Uncertainty principles compared for a Coulomb-plus-cubic potential on the half-line

(a) A particle on the half-line x > 0, with ψ(0) = 0, has H = −d²/dx² + V with V = 2x³ − 1/x (ħ²/2m = 1). E₀ is its lowest energy. Find which inequalities for the kinetic energy T bound E₀, and how well.
(b) As in (a), with V = 2x³ − 2/x.
(c) As in (a), with V = 2x³ − 4/x.

Bounds are rounded outwards (lower ones down, upper ones up). Gaps and percentages come from the rounded numbers as printed.

(a) Writing ψ = xf(x) makes f a radial function in 3 dimensions, with ∇²f = f″ + 2f′/x and weight x².

The radial field x^q has divergence (q + 2)x^(q − 1), so Cauchy–Schwarz gives 4T⟨x^(2q)⟩ ≥ (q + 2)²⟨x^(q − 1)⟩². The power means ⟨x^k⟩^(1/k) grow with k.

Hardy, q = −1. T ≥ (1/4)⟨1/x²⟩, so H ≥ U = 2x³ − 1/x + 1/(4x²), and
  x²(U + 41/50) = 2x⁵ + 41x²/50 − x + 1/4 = (x − 2/5)²(2x³ + 8x²/5 + 24x/25 + 943/5250) + (121/105)(x − 241/550)² ≥ 0
gives E₀ ≥ −41/50 = −0.82.

Coulomb, q = 0. With s = 1/⟨1/x⟩, T ≥ 1/s², while ⟨x³⟩ ≥ s³ and ⟨1/x⟩ = 1/s. So ⟨H⟩ ≥ F = 2s³ − 1/s + 1/s², and
  s²(F − 5/4) = 2s⁵ − 5s²/4 − s + 1 = (s − 3/4)²(2s³ + 3s² + 27s/8 + 9/8) + (s − 155/256)² + 39/65536 ≥ 0
gives E₀ ≥ 5/4 = 1.25.

Heisenberg, q = 1. With s = √⟨x²⟩, T ≥ 9/(4s²). But ⟨1/x⟩ ≥ 1/s points the wrong way for −1/x, so the minimum of 2s³ − 1/s + 9/(4s²), about 3.125, is not shown to be a bound. Numerically it lies above E₀.

Sharing T. A share α holds off the attraction, as αT − ⟨1/x⟩ ≥ −1/(4α) by q = 0, and the rest uses q = 1, with s = √⟨x²⟩ and T ≥ 9/(4s²). The best share is near 0.29. For α = 1/4 the rest is at least F = 2s³ + 27/(16s²), and
  s²(F − 141/40) = 2s⁵ − 141s²/40 + 27/16 = (s − 9/10)²(2s³ + 18s²/5 + 243s/50 + 69843/49000) + (216/245)(s − 311/400)² ≥ 0
gives E₀ ≥ −1 + 141/40 = 101/40 > 2.52.

Upper bound. The mean energy of any trial state is at least E₀. The state f = e^(−a²x²/2) has ⟨xⁿ⁺²⟩/⟨xⁿ⟩ = (n + 3)/(2a²) and ⟨x⟩ = 2/(√π·a), and kinetic energy 3a²/2. So ⟨H⟩ = 3a²/2 + 8/(√π·a³) − 2a/√π, which has a minimum near a = 1.44, and a = 17/12 gives E₀ ≤ 289/96 + 13824/(4913√π) − 17/(6√π) < 3.00.

So 2.52 ≤ E₀ ≤ 3.00, a gap of 15% of the kinetic energy (3.11). Numerically (uncertified) E₀ ≈ 2.986. On the same scale the lower bounds −0.82, 1.25 and 2.52 miss it by 122%, 56% and 15%, and the upper by 0.45%.

(b) Hardy, q = −1. T ≥ (1/4)⟨1/x²⟩, so H ≥ U = 2x³ − 2/x + 1/(4x²), and
  x²(U + 4) = 2x⁵ + 4x² − 2x + 1/4 = 4(x − 1/4)² + 2x⁵ ≥ 0
gives E₀ ≥ −4.

Coulomb, q = 0. With s = 1/⟨1/x⟩, T ≥ 1/s², while ⟨x³⟩ ≥ s³ and ⟨1/x⟩ = 1/s. So ⟨H⟩ ≥ F = 2s³ − 2/s + 1/s², and
  s²(F + 1/6) = 2s⁵ + s²/6 − 2s + 1 = (s − 2/3)²(2s³ + 8s²/3 + 8s/3 + 1/6) + (64/27)(s − 5/8)² ≥ 0
gives E₀ ≥ −1/6 > −0.17.

Heisenberg, q = 1. With s = √⟨x²⟩, T ≥ 9/(4s²). But ⟨1/x⟩ ≥ 1/s points the wrong way for −2/x, so the minimum of 2s³ − 2/s + 9/(4s²), about 1.989, is not shown to be a bound. Numerically it lies above E₀.

Sharing T. A share α holds off the attraction, as αT − 2⟨1/x⟩ ≥ −1/α by q = 0, and the rest uses q = 1, with s = √⟨x²⟩ and T ≥ 9/(4s²). The best share is near 0.54. For α = 1/2 the rest is at least F = 2s³ + 9/(8s²), and
  s²(F − 83/30) = 2s⁵ − 83s²/30 + 9/8 = (s − 5/6)²(2s³ + 10s²/3 + 25s/6 + 2539/6960) + (18769/12528)(s − 209/274)² ≥ 0
gives E₀ ≥ −2 + 83/30 = 23/30 > 0.76.

Upper bound. The state f = e^(−a²x²/2) has ⟨xⁿ⁺²⟩/⟨xⁿ⟩ = (n + 3)/(2a²) and ⟨x⟩ = 2/(√π·a), and kinetic energy 3a²/2. So ⟨H⟩ = 3a²/2 + 8/(√π·a³) − 4a/√π, which has a minimum near a = 1.54, and a = 3/2 gives E₀ ≤ 27/8 + 64/(27√π) − 6/√π = 27/8 − 98/(27√π) < 1.33.

So 0.76 ≤ E₀ ≤ 1.33, a gap of 15% of the kinetic energy (3.71). Numerically (uncertified) E₀ ≈ 1.239. On the same scale the lower bounds −4.00, −0.17 and 0.76 miss it by 141%, 38% and 13%, and the upper by 2.5%.

(c) Hardy, q = −1. T ≥ (1/4)⟨1/x²⟩, so H ≥ U = 2x³ − 4/x + 1/(4x²), and
  x²(U + 16) = 2x⁵ + 16x² − 4x + 1/4 = 16(x − 1/8)² + 2x⁵ ≥ 0
gives E₀ ≥ −16.

Coulomb, q = 0. With s = 1/⟨1/x⟩, T ≥ 1/s², while ⟨x³⟩ ≥ s³ and ⟨1/x⟩ = 1/s. So ⟨H⟩ ≥ F = 2s³ − 4/s + 1/s², and
  s²(F + 19/5) = 2s⁵ + 19s²/5 − 4s + 1 = (s − 1/2)²(2s³ + 2s² + 3s/2 + 19/16) + (289/80)(s − 15/34)² ≥ 0
gives E₀ ≥ −19/5 = −3.8.

Heisenberg, q = 1. With s = √⟨x²⟩, T ≥ 9/(4s²). But ⟨1/x⟩ ≥ 1/s points the wrong way for −4/x, so the minimum of 2s³ − 4/s + 9/(4s²), about −0.4901, is not shown to be a bound. Numerically it lies above E₀.

Sharing T. A share α holds off the attraction, as αT − 4⟨1/x⟩ ≥ −4/α by q = 0, and the rest uses q = 1, with s = √⟨x²⟩ and T ≥ 9/(4s²). The best share is near 0.86. For α = 4/5 the rest is at least F = 2s³ + 9/(20s²), and
  s²(F − 19/12) = 2s⁵ − 19s²/12 + 9/20 = s(s − 2/3)²(2s² + 8s/3 + 8/3) + (85/108)(s − 64/85)² + 7/1836 ≥ 0
gives E₀ ≥ −5 + 19/12 = −41/12 > −3.42.

Upper bound. The state f = e^(−ax) has ⟨xⁿ⁺¹⟩/⟨xⁿ⟩ = (n + 3)/(2a), and kinetic energy a². So ⟨H⟩ = a² + 15/a³ − 4a, which has a minimum near a = 2.54, and a = 5/2 gives E₀ ≤ 25/4 + 24/25 − 10 = −279/100 = −2.79.

A more flexible state does better. Take f = (1 + 5x/2)φ with φ = e^(−7x/2), so that f′/φ = −35x/4 − 1. Averaging over the normalized φ², ⟨xⁿ⁺¹⟩/⟨xⁿ⟩ = (n + 3)/7, so ⟨1/x⟩ = 7/2, ⟨x⟩ = 3/7, ⟨x²⟩ = 12/49, ⟨x³⟩ = 60/343, ⟨x⁴⟩ = 360/2401 and ⟨x⁵⟩ = 360/2401. Then
  norm = ⟨25x²/4 + 5x + 1⟩ = 75/49 + 15/7 + 1 = 229/49
  kinetic = ⟨1225x²/16 + 35x/2 + 1⟩ = 75/4 + 15/2 + 1 = 109/4
  potential = ⟨25x⁵/2 + 10x⁴ + 2x³ − 25x − 20 − 4/x⟩ = 4500/2401 + 3600/2401 + 120/343 − 75/7 − 20 − 14 = −98419/2401
and E₀ ≤ (109/4 − 98419/2401)/(229/49) < −2.94.

So −3.42 ≤ E₀ ≤ −2.94, a gap of 8.1% of the kinetic energy (5.92). Numerically (uncertified) E₀ ≈ −2.988. On the same scale the lower bounds −16.00, −3.80 and −3.42 miss it by 220%, 14% and 7.3%, and the upper bounds −2.79 and −2.94 by 3.3% and 0.81%.